Two protons and two neutrons in the 0p3/2 shell with pairing and a quadrupole force: bounds on the lowest T = 0 level

Two protons and two neutrons occupy one j = 3/2 orbit, a finite basis of 8 states, as in the simplest model of ⁸Be on a ⁴He core. In MeV,
H = −1.5 n₀ − 0.2 n₁ + 0.6 n₂ − 0.2 n₃,
where n_J counts the pairs of angular momentum J = 0, …, 3 (isospin 1 for even J, 0 for odd). The pair energies are those of a quadrupole–quadrupole attraction, rounded, with a further 0.5 MeV of attraction for J = 0. Bound E, the lowest of the four levels with isospin T = 0 and any total spin I.

After allowing for any numerical error, bounds are rounded outwards (lower ones down, upper ones up). The percentage comes from the printed numbers.

⟨H⟩ depends only on the mean n_J ≥ 0, so minimizing it under any conditions that every state obeys bounds E from below. There are 4·3/2 = 6 pairs, so E ≥ 6·(−1.5) = −9. Written as a sum over pairs, T² fixes Y = n₀ + n₂ at T(T + 1)/2 + 3·4·2/8 = 3. These sum rules give −5.100, at n₀ = 3 and n₁ = 3.

The square of the rank-k multipole operator (k = 1, …, 3) can't be negative. Recoupled into pairs, it is G_k = 4 + 2 Σ R_k(J) n_J ≥ 0, with R_k(J) = −4(−1)^J{3/2 3/2 J; 3/2 3/2 k} (a 6j symbol). The isovector one (k ≥ 1) is G′_k = 12 + 2 (Σ_(J even) − 3 Σ_(J odd)) R_k(J) n_J ≥ 0. The SO(5) quasi-spin Casimir gives n₀ = [(4 − v)(10 − v)/4 + t(t + 1)]/4 at seniority v and reduced isospin t. State counting allows (v, t) = (0, 0), (2, 1) and (4, 0), with n₀ = 5/2, 3/2 and 0, so n₀ ≤ 5/2.

Of these 7 inequalities the minimum violates three. Each step imposes the violated one that raises the bound most.
1. Imposing n₀ ≤ 5/2 gives E ≥ −4.0500, at n₀ = 5/2, n₁ = 3 and n₂ = 1/2. In its place, G₁ (which was −6.4) would give no gain and G′₃ (which was −4.8) would give no gain.
2. G₁ = 4 − (30 n₀ + 22 n₁ + 6 n₂ − 18 n₃)/15 is −5.6 there. Imposing G₁ ≥ 0 gains nothing, but moves the minimum to n₀ = 5/2, n₁ = 9/10, n₂ = 1/2 and n₃ = 21/10.
Now all 7 hold. The linear program's multipliers give a certificate, in which no term after the first is negative in this sector. Using Σ n_J = 6,
H = −4.05 + 2.1 (5/2 − n₀) + 0.8 (Y − 3) ≥ −4.05.
Leaving out one group at a time, the linear program can spare seniority, the G′_k, the even-rank G_k or the odd-rank G_k.

Trial states in this sector bound E from above. The best T = 0 vector in 8 determinants (6 ms), with n_J ≈ 2.50, 0.90, 0.50, 2.10, gives E ≤ −4.0499. (The state of seniority 0 does as well, to three decimals.) Before rounding, the best vector is within 10⁻⁶ MeV of the linear program (<1 ms), so −4.0500 ≤ E ≤ −4.0499 MeV. The sum rules alone fell short by 25% of the 4.1999 MeV of binding below 0.1500, the mean energy of all T = 0 states.

Adding ⟨H⟩ ≤ −4.04 and extremizing each n_J encloses its mean in the true lowest state.
J | linear program
0 | 2.49 to 2.50
1 | 0.89 to 0.91
2 | 0.50 to 0.51
3 | 2.09 to 2.11
An average state of this isospin has n₀ = 0.5, so the lowest one has at least 4.9 times as many J = 0 pairs.